13 repelling beads joined by 18 springs

Classical beads a to m move in three dimensions. Each of the springs ab, af, bc, bi, cd, cj, cm, de, dl, ef, fg, gh, hi, hl, ij, ik, kl, lm has the energy r²/2, and each of the 78 pairs of beads adds 1/r, r being their distance. Springs can cross. Enclose the lowest energy E₀.

Bounds are rounded outwards (lower ones down, upper ones up), the best c down, and energies in other dimensions up. Gaps come from the printed bounds.

For any w > 0, 1/r ≥ m(w) − wr²/2 with m = (3/2)w^(1/3), and equality at w = 1/r³. Giving each pair a weight w leaves Σ m(w) plus a quadratic form in the positions, with the matrix Ω = L − L(w), where L is the springs' graph Laplacian and L(w) that of the weights. So Ω ⪰ 0 proves E₀ ≥ Σ m(w).

Equal weights. The degrees are 2, 3, 4, 3, 2, 3, 2, 3, 4, 2, 2, 4, 2, and det(λ − L) = λ(λ⁴ − 11λ³ + 41λ² − 61λ + 31)²(λ⁴ − 14λ³ + 65λ² − 112λ + 52). Its lowest nonzero root, 0.7226, must cover the eigenvalue 13w of L(w), so w = 0.05558 (rounded down) and E₀ ≥ 44.65.

Paths. There are 18, 30, 24, 6 pairs at graph distances D = 1, 2, 3, 4. Try w = c/D³. By Cauchy–Schwarz a pair's r² is at most D times the sum of r² along a shortest path, so it loads each spring there by c/D², shared equally among such paths. The loads, divided by c, are
bc bi cd dl hi hl: 1 + 4/4 + (9/2)/9 + (4/3)/16 = 2.5833
ab de gh: 1 + 3/4 + 6/9 + 2/16 = 2.5417
af ef fg: 1 + 3/4 + 3/9 + (5/3)/16 = 2.1875
cj cm ij ik kl lm: 1 + 3/4 + 3/9 + (5/6)/16 = 2.1354
Loads up to 1 keep Ω ⪰ 0, so c ≈ 0.3871. The unrounded c gives m ≈ 1.0932, 0.5466, 0.3644, 0.2733 and E₀ ≥ 46.46. Testing Ω directly allows c = 0.5117, for 50.99.

Free weights. E is convex in the Gram matrix of the beads, so its minimum in 12 dimensions is easy to find, and its unrounded distances give the best w, here rounded down.
pairs | D | r | w | m
ab de gh | 1 | 1.473 | 0.312 | 1.0174
af ef fg | 1 | 1.368 | 0.39 | 1.0959
bc bi cd dl hi hl | 1 | 1.481 | 0.307 | 1.0119
cj cm ij ik kl lm | 1 | 1.345 | 0.411 | 1.1152
ac ai ce el gi gl | 2 | 2.669 | 0.0525 | 0.5617
ae ag eg | 2 | 2.192 | 0.0949 | 0.6842
bd bh dh | 2 | 2.169 | 0.0979 | 0.6913
bf df fh | 2 | 2.352 | 0.0768 | 0.6376
bj dm hk | 2 | 1.665 | 0.216 | 0.9000
bk bm dj dk hj hm | 2 | 2.707 | 0.0504 | 0.5541
ci cl il | 2 | 1.760 | 0.183 | 0.8516
jk jm km | 2 | 2.099 | 0.108 | 0.7143
ad ah be bg dg eh | 3 | 2.631 | 0.0548 | 0.5698
aj em gk | 3 | 3.138 | 0.0323 | 0.4777
ak am ej ek gj gm | 3 | 3.801 | 0.0182 | 0.3946
bl ch di | 3 | 2.452 | 0.0678 | 0.6116
cf fi fl | 3 | 3.093 | 0.0337 | 0.4845
ck im jl | 3 | 2.346 | 0.0774 | 0.6393
al cg ei | 4 | 3.314 | 0.0274 | 0.4522
fj fk fm | 4 | 3.852 | 0.0175 | 0.3894
Ω has the diagonal 0.798, 1.307, 1.887, 1.307, 0.798, 1.446, 0.798, 1.307, 1.887, 0.482, 0.482, 1.887, 0.482, and exact elimination finds only the positive pivots 0.798, 0.714, 1.30, 1.03, 0.329, 0.197, 0.201, 0.340, 0.227, 0.005, 0.009, 0.008. So E₀ ≥ 54.184. Weights of 14 digits (0.02 s) give 54.208952, and with the best of 150 descents in 3D,
54.208952 ≤ E₀ ≤ 54.208953.

Relative to the upper bound, the gap is 18% with equal weights, 14% with paths, 5.9% with the best c and under 0.0001% with free weights. The relaxed optimum spans 3 dimensions (numerically), with Σx² = 21.2, 8.51, 8.51 along its principal axes. The best energies found in 1D (77.5175) and in 2D (57.6247) obey the same bound.